An organic radical with 12 nuclei, in a field

An electron spin 1/2 has H = 300 Sᶻ + Σ A S·I (model values, MHz) with 1 × ¹⁴N (I = 1, A = 50), 6 × ¹H (I = 1/2, A = 1), 3 × ¹H (I = 1/2, A = −30) and 2 × ¹H (I = 1/2, A = −40). Bound the lowest energy E at M = Sᶻ + Σ Iᶻ = −5, 0 and 3.

Bounds are rounded outwards (lower ones down, upper ones up), and the pieces' minima and the coefficients in Hψ/ψ are rounded down. Gains and percentages come from the printed bounds.

A star of bonds has no sign problem, so by Perron–Frobenius each group's total spin K is maximal in the lowest state, K = (1, 3, 3/2, 1). Give each a piece A S·K + βSᶻ − μm, with m = Sᶻ + Kᶻ. These sum to H − μM if Σβ = 300 + 3μ, and then E ≥ μM + the sum of their minima. Their lower Breit–Rabi levels are −A/4 − μm − ½√(A²(K+½)² + 2Aβm + β²), or AK/2 ± β/2 − μm in the stretched states m = ±(K+½). With μ = 0, β = (292, 8, 0, 0) gives E ≥ −174.896 − 5.641 − 22.500 − 20.000 = −223.037 at every M.

Barta's bound is E ≥ min Hψ/ψ for any ψ > 0, with the off-diagonal elements made negative. View a group as 2K qubits with n up, and take ψ = Π zⁿ. To the diagonal energy, flip-flops add −Σ|A|z(2K − n)/2 with the electron up, and −Σ|A|n/(2z) with it down.

M = −5. The basis state Sᶻ = −1/2, Kᶻ = (1, −3, −3/2, −1) gives E ≤ −(300 + 50×1 − 1×3 + 30×3/2 + 40×1)/2 = −216. With μ = −24 the minima are:
  A = 50, β = 346.4, at m = 1/2: −12.5 + 12 − ½√(75² + 17320 + 346.4²) ≥ −189.536
  A = 1, β = −20.9, at m = −7/2 (stretched): 1.5 + 10.45 − 84 ≥ −72.050
  A = −30, β = −51.7, at m = −1: 7.5 − 24 − ½√(60² − 3102 + 51.7²) ≥ −44.656
  A = −40, β = −45.8, at m = −3/2 (stretched): −20 + 22.9 − 36 ≥ −33.100
So E ≥ −189.536 − 72.050 − 44.656 − 33.100 + 120 = −219.342. With z = (6.91, 0.0178, 0.344, 0.411), Hψ/ψ is at least:
  electron up, Σn = 1: −211.474 + 197.75n₁ + 0.508n₂ − 9.84n₃ − 11.78n₄, least at (0, 0, 0, 1): −223.254
  electron down, Σn = 2: −166 − 28.618n₁ − 28.59n₂ − 28.605n₃ − 28.662n₄, least at (0, 0, 0, 2): −223.324
So E ≥ −223.324 by Barta. Diagonalizing 14 states certifies [−219.3303, −219.3302], with ⟨Kᶻ⟩ ≈ (0.98, −3.00, −1.50, −1.00).

M = 0. The basis state Sᶻ = −1/2, Kᶻ = (1, 2, −3/2, −1) gives E ≤ −(300 + 50×1 + 1×2 + 30×3/2 + 40×1)/2 = −218.5. With μ = −0.4 the minima are:
  A = 50, β = 292, at m = 1/2: −12.5 + 0.2 − ½√(75² + 14600 + 292²) ≥ −174.696
  A = 1, β = 9, at m = 3/2: −0.25 + 0.6 − ½√(3.5² + 27 + 9²) ≥ −5.133
  A = −30, β = −1.2, at m = −2 (stretched): −22.5 + 0.6 − 0.8 ≥ −22.700
  A = −40, β = −1, at m = −3/2 (stretched): −20 + 0.5 − 0.6 ≥ −20.100
So E ≥ −174.696 − 5.133 − 22.700 − 20.100 = −222.629. With z = (5.88, 5.88, 1, 1), Hψ/ψ is at least:
  electron up, Σn = 6: −230.64 + 172n₁ + 3.44n₂, least at (0, 1, 3, 2): −227.2
  electron down, Σn = 7: −166 − 29.252n₁ − 0.586n₂, least at (2, 5, 0, 0): −227.434
So E ≥ −227.434 by Barta. Diagonalizing 70 states certifies [−221.7941, −221.7940], with ⟨Kᶻ⟩ ≈ (0.98, 2.00, −1.50, −1.00).

M = 3. The basis state Sᶻ = −1/2, Kᶻ = (1, 3, 1/2, −1) gives E ≤ −(300 + 50×1 + 1×3 − 30×1/2 + 40×1)/2 = −189. With μ = 12 the minima are:
  A = 50, β = 146, at m = 1/2: −12.5 − 6 − ½√(75² + 7300 + 146²) ≥ −111.022
  A = 1, β = 9, at m = 5/2: −0.25 − 30 − ½√(3.5² + 45 + 9²) ≥ −36.129
  A = −30, β = 109, at m = 0: 7.5 − ½√(60² + 109²) ≥ −54.712
  A = −40, β = 72, at m = −3/2 (stretched): −20 − 36 + 18 ≥ −38.000
So E ≥ −111.022 − 36.129 − 54.712 − 38.000 + 36 = −203.863. With z = (4, 90, 4, 2.3), Hψ/ψ is at least:
  electron up, Σn = 9: −576 + 125n₁ + 45.5n₂ + 45n₃ + 26n₄, least at (0, 4, 3, 2): −207
  electron down, Σn = 10: −166 − 31.25n₁ − 0.506n₂ + 11.25n₃ + 11.304n₄, least at (2, 6, 2, 0): −209.036
So E ≥ −209.036 by Barta. Diagonalizing 44 states certifies [−196.325, −196.324], with ⟨Kᶻ⟩ ≈ (0.97, 3.00, 0.26, −0.76).

Each bound's distance from the upper end of E's enclosure, relative to that end's gain below the basis state. The last two bounds optimize a log ψ that is quadratic in the n's:
M | gain | pieces | Barta | quadratic, lower | quadratic, upper
−5 | 3.3302 | 0.35% | 120% | −219.3303 (<0.01%) | −219.3302 (<0.01%)
0 | 3.294 | 25% | 171% | −221.98 (5.6%) | −221.7939 (<0.01%)
3 | 7.324 | 103% | 174% | −197.32 (14%) | −196.282 (0.57%)